A Lovász matrix for seven Pauli strings on three qubits

Each site has a spin ½ with Pauli matrices X, Y, Z, and a string is a product of these. Enclose the lowest eigenvalue E₀ of
  (a) H = −X₁Z₃ − X₂Z₃ − Z₂Z₃ − Y₁X₂X₃ − Y₁Y₂X₃ − X₁X₂Z₃ − X₁X₂Y₃
  (b) H = −2X₁Z₃ − 2X₂Z₃ + 3Z₂Z₃ − Y₁X₂X₃ − 2Y₁Y₂X₃ − 3X₁X₂Z₃ − 3X₁X₂Y₃

Bounds are rounded outwards (lower ones down, upper ones up). Percentages come from the rounded numbers as printed.

(a) These terms anticommute:
  X₁Z₃ with X₁X₂Y₃
  X₂Z₃ with Z₂Z₃, Y₁X₂X₃, X₁X₂Y₃
  Z₂Z₃ with X₁X₂Z₃
  Y₁X₂X₃ with Y₁Y₂X₃
  Y₁Y₂X₃ with X₁X₂Z₃, X₁X₂Y₃
  X₁X₂Z₃ with X₁X₂Y₃
On any set of mutually anticommuting strings P, Σ⟨P⟩² ≤ 1, because the operator Σ⟨P⟩P has the mean Σ⟨P⟩² and squares to that same number. These inequalities can be added with weights. The weighted sets
  2 × {Y₁X₂X₃, Y₁Y₂X₃}
  3 × {X₂Z₃, Y₁X₂X₃}
  3 × {X₂Z₃, Z₂Z₃}
  2 × {Z₂Z₃, X₁X₂Z₃}
  4 × {Y₁Y₂X₃, X₁X₂Z₃, X₁X₂Y₃}
  4 × {X₁Z₃, X₁X₂Y₃}
add up to 4⟨X₁Z₃⟩² + 6⟨X₂Z₃⟩² + 5⟨Z₂Z₃⟩² + 5⟨Y₁X₂X₃⟩² + 6⟨Y₁Y₂X₃⟩² + 6⟨X₁X₂Z₃⟩² + 8⟨X₁X₂Y₃⟩² ≤ 18. By Cauchy–Schwarz, with each squared coupling divided by its coefficient in that sum,
  ⟨H⟩² ≤ 18·(1/4 + 1/6 + 1/5 + 1/5 + 1/6 + 1/6 + 1/8) = 459/20,
so E₀ ≥ −4.7907.

The strings X₂Z₃, Z₂Z₃, X₁X₂Z₃, Y₁Y₂X₃, Y₁X₂X₃ form an odd cycle in which only neighbours anticommute, so such sets need not be optimal. Write H = Σ hₖPₖ, in the order of H's terms. For a real symmetric N ⪰ 0, the operator Σ NₖₗPₖPₗ is a sum of squares, and the entries of anticommuting pairs drop out of it. With Nₖₗ = −5hₖhₗ for commuting pairs, take N =
  [15, −5, −5, −5, −5, −5, 7]
  [−5, 11, 6, 5, −5, −5, −8]
  [−5, 6, 12, −5, −5, 2, −5]
  [−5, 5, −5, 12, 3, −5, −5]
  [−5, −5, −5, 3, 9, 5, 2]
  [−5, −5, 2, −5, 5, 9, 2]
  [7, −8, −5, −5, 2, 2, 8]
It is positive semidefinite, since
  xᵀNx = (1/8)(7x₁ − 8x₂ − 5x₃ − 5x₄ + 2x₅ + 2x₆ + 8x₇)² + (1/3)(2x₁ + 3x₂ + x₃ − 3x₅ − 3x₆)² + (1/88)(−19x₁ − 11x₃ + 17x₄ + 22x₅ + 6x₆)² + (1/258)(−22x₁ + 43x₃ − 36x₄ + 30x₆)² + (2/179267)(−212x₁ − 171x₄ + 379x₆)² + (5/122038)(161x₁ − 65x₄)² + (11/161)x₄².
All cross terms cancel in 5H² + Σ NₖₗPₖPₗ = 5·7 + 76. So H² ≤ 111/5 and E₀ ≥ −4.7117.

For an upper bound, take the state (unnormalized, with Z = 1 on ↑):
  7|↑↑↑⟩ + (−1 − i)|↑↑↓⟩ + 3|↑↓↑⟩ + (2 − 2i)|↑↓↓⟩ + (5 − i)|↓↑↑⟩ + (1 + i)|↓↑↓⟩ + 3|↓↓↑⟩ + (−3 + 5i)|↓↓↓⟩ on sites 1, 2 and 3, with ⟨X₁Z₃⟩ = 124/139, ⟨X₂Z₃⟩ = 68/139, ⟨Z₂Z₃⟩ = 95/139, ⟨X₁X₂Y₃⟩ = 54/139, ⟨X₁X₂Z₃⟩ = 76/139, ⟨Y₁X₂X₃⟩ = 98/139, ⟨Y₁Y₂X₃⟩ = 78/139
This gives ⟨H⟩ = −124/139 − 68/139 − 95/139 − 98/139 − 78/139 − 76/139 − 54/139 = −593/139 ≤ −4.2661.

Hence −4.7117 ≤ E₀ ≤ −4.2661, a gap of 10% of the trial energy's depth below the spectrum's mean (at 0). Numerically (uncertified) E₀ ≈ −4.2992, so the lower bound has 93% of the slack.

(b) The weighted sets
  2 × {X₂Z₃, Y₁X₂X₃}
  3 × {X₂Z₃, Z₂Z₃}
  3 × {Z₂Z₃, X₁X₂Z₃}
  5 × {Y₁Y₂X₃, X₁X₂Z₃, X₁X₂Y₃}
  4 × {X₁Z₃, X₁X₂Y₃}
add up to 4⟨X₁Z₃⟩² + 5⟨X₂Z₃⟩² + 6⟨Z₂Z₃⟩² + 2⟨Y₁X₂X₃⟩² + 5⟨Y₁Y₂X₃⟩² + 8⟨X₁X₂Z₃⟩² + 9⟨X₁X₂Y₃⟩² ≤ 17. By Cauchy–Schwarz,
  ⟨H⟩² ≤ 17·(4/4 + 4/5 + 9/6 + 1/2 + 4/5 + 9/8 + 9/9) = 4573/40,
so E₀ ≥ −10.6923.

With Nₖₗ = −2hₖhₗ for commuting pairs, take N =
  [26, −8, 12, −4, −8, −12, 12]
  [−8, 19, −15, 8, −8, −12, −18]
  [12, −15, 30, 6, 12, 3, 18]
  [−4, 8, 6, 13, 3, −6, −6]
  [−8, −8, 12, 3, 14, 12, 7]
  [−12, −12, 3, −6, 12, 22, 7]
  [12, −18, 18, −6, 7, 7, 19]
It is positive semidefinite, since
  xᵀNx = (3/10)(4x₁ − 5x₂ + 10x₃ + 2x₄ + 4x₅ + x₆ + 6x₇)² + (1/46)(−4x₁ + 23x₂ + 22x₄ − 4x₅ − 21x₆ − 18x₇)² + (1/15295)(372x₁ − 114x₄ − 203x₅ − 347x₆ + 133x₇)² + (1/21)(−12x₁ + 3x₄ + 7x₅ + 6x₆)² + (3/304)(−20x₁ + 15x₅ + 16x₆)² + (1/16)(4x₁ − 5x₅)² + (1/24)x₅².
All cross terms cancel in 2H² + Σ NₖₗPₖPₗ = 2·40 + 143. So H² ≤ 223/2 and E₀ ≥ −√446/2 ≥ −10.5594.

For an upper bound, take the state:
  2|↑↑↑⟩ − 2|↑↑↓⟩ + 6|↑↓↑⟩ − i|↑↓↓⟩ + 2|↓↑↑⟩ + (2 + 4i)|↓↑↓⟩ + (4 + i)|↓↓↑⟩ on sites 1, 2 and 3, with ⟨X₁Z₃⟩ = 32/43, ⟨X₂Z₃⟩ = ⟨Y₁Y₂X₃⟩ = 20/43, ⟨Z₂Z₃⟩ = −34/43, ⟨X₁X₂Y₃⟩ = ⟨X₁X₂Z₃⟩ = ⟨Y₁X₂X₃⟩ = 24/43
This gives ⟨H⟩ = −2·(32/43) − 2·(20/43) + 3·(−34/43) − 24/43 − 2·(20/43) − 3·(24/43) − 3·(24/43) = −414/43 ≤ −9.6279.

Hence −10.5594 ≤ E₀ ≤ −9.6279, a gap of 9.7% of the trial energy's depth below the spectrum's mean (at 0). Numerically E₀ ≈ −9.7258, so the lower bound has 89% of the slack.